Two coupled potential curves

(a) A particle on the line with two internal states has H = −d²/dx² + [[V₁, C], [C, V₂]] (ħ²/2m = 1), with V₁ = x² + x, V₂ = 4x² + 1 and C = x/2. Enclose its lowest energy E₀.
(b) As in (a), with C = x.
(c) As in (a), with C = 2x.

Bounds are rounded outwards (lower ones down, upper ones up). Gaps and percentages come from the rounded numbers as printed.

(a) Each channel obeys −d²/dx² ≥ W′ − W² with a W of its own. So with Uᵢ = Vᵢ + Wᵢ′ − Wᵢ², H ≥ E if U₁ > E and (U₁ − E)(U₂ − E) ≥ C² everywhere.

Take W₁ = x + 1/2 and W₂ = x/2 + 1/4, and E = 2/3. Then
  U₁ − E = 1/12
  U₂ − E = 15x²/4 − x/4 + 37/48
  (U₁ − E)(U₂ − E) − C² = x²/16 − x/48 + 37/576 = (1/16)(x − 1/6)² + 1/16
so E₀ ≥ 2/3 > 0.666.

Upper bound. Put exp(−a(x − bᵢ)²/2) in channel i, with overlap exp(−a(b₁ − b₂)²/4). For a = 1, b₁ = −1/2 and b₂ = −1, the channels' energies are 1/2 + 1/2 − 1/4 = 3/4 and 1/2 + 2 + 5 = 15/2, and their coupling is −3e^(−1/16)/8. So E₀ ≤ 33/8 − √((27/8)² + 9e^(−1/8)/64) < 0.732.

So 0.666 ≤ E₀ ≤ 0.732, a gap of 6.6% of the height above the lower adiabatic curve's minimum (1.00). Numerically (uncertified) E₀ ≈ 0.7251. On the same scale the lower bound misses it by 5.9%, and the upper by 0.69%.

(b) Take W₁ = 23x/25 + 13/25 and W₂ = 4x/5 + 7/25, and E = 13/25. Then
  U₁ − E = 96x²/625 + 27x/625 + 81/625 = (9/2500)(x + 6)² + 3x²/20
  U₂ − E = 84x²/25 − 56x/125 + 751/625
  (U₁ − E)(U₂ − E) − C² = 8064x⁴/15625 + 5964x³/78125 − 155989x²/390625 − 2403x/390625 + 60831/390625 = (8064/15625)(x² + 71x/960 − 2/5)² + (127/62500)(x + 6)² + 869x²/100000
so E₀ ≥ 13/25 = 0.52.

For a = 1, b₁ = −1/2 and b₂ = −1, the channels' energies are 1/2 + 1/2 − 1/4 = 3/4 and 1/2 + 2 + 5 = 15/2, and their coupling is −3e^(−1/16)/4. So E₀ ≤ 33/8 − √((27/8)² + 9e^(−1/8)/16) < 0.678.

So 0.520 ≤ E₀ ≤ 0.678, a gap of 15% of the height above the lower adiabatic curve's minimum (1.02). Numerically (uncertified) E₀ ≈ 0.6493. On the same scale the lower bound misses it by 13%, and the upper by 2.8%.

(c) Take W₁ = W₂ = 4x/5 + 2/5, and E = −1/6. Then
  U₁ − E = 9x²/25 + 9x/25 + 121/150 = (9/25)(x + 1/2)² + 43/60
  U₂ − E = 84x²/25 − 16x/25 + 271/150
  (U₁ − E)(U₂ − E) − C² = 756x⁴/625 + 612x³/625 − 1087x²/1250 + 503x/3750 + 32791/22500 = (756/625)(x² + 17x/42 − 7/12)² + (601/1750)(x + 3703/3606)² + 49303/72120
so E₀ ≥ −1/6 > −0.17.

For a = 1, b₁ = −2/3 and b₂ = −1, the channels' energies are 1/2 + 1/2 − 2/9 = 7/9 and 1/2 + 2 + 5 = 15/2, and their coupling is −5e^(−1/36)/3. So E₀ ≤ 149/36 − √((121/36)² + 25e^(−1/18)/9) < 0.41.

So −0.17 ≤ E₀ ≤ 0.41, a gap of 53% of the height above the lower adiabatic curve's minimum (1.09). Numerically (uncertified) E₀ ≈ 0.332. On the same scale the lower bound misses it by 46%, and the upper by 7.2%.